Rydberg blockade on a king's graph with vacancies (15 atoms), at detuning Δ = 2

15 atoms sit on a square grid of spacing 1 (dots are empty):
  1  2  3  4
  5  6  7  8
  9 10 11 12
  . 13 14 15
A radius of 1.6 blockades 39 pairs. No such pair may be doubly excited. In units of half the Rabi frequency, H = −Σ σˣᵢ − Δk on the allowed configurations, where k counts excited atoms and Δ = 2. Bound the lowest energy E₀.

Bounds, including those on Hψ/ψ, ⟨k⟩ and the cliques' levels, are rounded outwards (lower ones down, upper ones up). Widths come from the printed bounds.

Keeping the blockade only inside the cliques {1,2,5,6}, {3,4,7,8}, {9,10,13}, {11,12,14,15} enlarges the space, which can only lower the energy. Each clique is then a superatom whose drive grows as √size, with lowest level −(2 + √(4 + 4×4))/2 > −3.237 and −(2 + √(4 + 4×3))/2 = −3, so E₀ ≥ −3×3.237 − 3 = −12.711.

Off-diagonal elements are ≤ 0, so E₀ ≥ min Hψ/ψ for any ψ > 0 (Barta). The N(k) configurations with k excitations leave at most F(k) atoms free to be excited. Take ψ = 0.81ᵏ. Then Hψ/ψ (last column) is lowest for an excited set that leaves the most free:
k | N | such a set | its free atoms | F | −k/0.81 − 2k − 0.81F ≥
0 | 1 | {} | {1…15} | 15 | −12.15
1 | 15 | {1} | {3,4,7…15} | 11 | −12.15
2 | 66 | {1,9} | {3,4,7,8,11,12,14,15} | 8 | −12.95
3 | 101 | {1,3,9} | {11,12,14,15} | 4 | −12.95
4 | 44 | {1,3,9,11} | {} | 0 | −12.94
So this ψ gives E₀ ≥ −12.95. From above, ψ = 1.1ᵏ weights the rows by N×1.21ᵏ ≈ 1, 18.2, 96.6, 179, 94.3. The unrounded weights give ⟨k⟩ ≥ 2.893, so E₀ ≤ −(2 + 2/1.1)⟨k⟩ ≤ −11.04.

Now let ψ be any function of k. Barta gives E₀ ≥ −12.9 if every ratio r(k) = ψ(k+1)/ψ(k) has F(k)r(k) ≤ 12.9 − 2k − k/r(k−1). Rounding each down:
  r(0) = 12.9/15 → 0.86
  r(1) = (12.9 − 2 − 1/0.86)/11 → 0.885
  r(2) = (12.9 − 4 − 2/0.885)/8 → 0.83
  r(3) = (12.9 − 6 − 3/0.83)/4 → 0.821
and finally 12.9 − 8 − 4/0.821 ≈ 0.028 ≥ 0. This is a tridiagonal eigenproblem with squared off-diagonals (k+1)F(k) = 15, 22, 24, 16. Rayleigh's upper bound replaces F(k) by its mean (k+1)N(k+1)/N(k), giving 15, 2²×66/15 ≈ 17.6, 3²×101/66 ≈ 13.8, 4²×44/101 ≈ 6.97.

Or each excited atom brings its own factor:
atoms | neighbours | factor | true occupation ≈
1, 15 | 1: {2,5,6} | 0.92 | 0.49
4 | 4: {3,7,8} | 0.82 | 0.39
9, 13 | 9: {5,6,10,13} | 1.03 | 0.32
2, 12 | 2: {1,3,5,6,7} | 0.92 | 0.16
3, 8 | 3: {2,4,6,7,8} | 0.81 | 0.15
5, 14 | 5: {1,2,6,9,10} | 0.73 | 0.07
10 | 10: {5,6,7,9,11,13,14} | 0.79 | 0.10
6, 11 | 6: {1,2,3,5,7,9,10,11} | 0.72 | 0.03
7 | 7: {2,3,4,6,8,10,11,12} | 0.81 | 0.05
Of the 227 configurations, none is worse than the first of these three:
  {1,3,9,11} excited, none free: −8 − 1/0.92 − 1/0.81 − 1/1.03 − 1/0.72 ≥ −12.682
  none excited, all free: −4×0.92 − 3×0.81 − 0.82 − 2×0.73 − 2×0.72 − 2×1.03 − 0.79 ≥ −12.680
  {1,9,14} excited, {3,4,7,8} free: −6 − 1/0.92 − 1/1.03 − 1/0.73 − 3×0.81 − 0.82 ≥ −12.678
So E₀ ≥ −12.682, against −12.95 with one factor.

Barta's and Rayleigh's bounds, each optimized separately, with parameters counted after symmetry and widths relative to the 3.5687 that driving provably gains below −8:
  ψ(k), from the two tridiagonal eigenvalues (4 parameters): [−12.8913, −11.1003], 50%
  a factor per excited atom (9 parameters): [−12.6717, −11.4713], 34%
  × a function of k (12 parameters): [−12.4840, −11.4783], 28%
  × a factor per free atom (19 parameters): [−11.7958, −11.5615], 6.6%
  × pair factors at distance 2 in the blockade graph (38 parameters): [−11.7255, −11.5646], 4.5%
  eigenvector (all 227 configurations): [−11.5688, −11.5687]

Elsewhere ψ(k) gives [−3.13, −2.91] at Δ = −4, [−7.85, −6.58] at Δ = 0 and [−80.80, −80.34] at Δ = 20. For large Δ the ends approach −4Δ − 16/Δ and −4Δ − 6.97/Δ.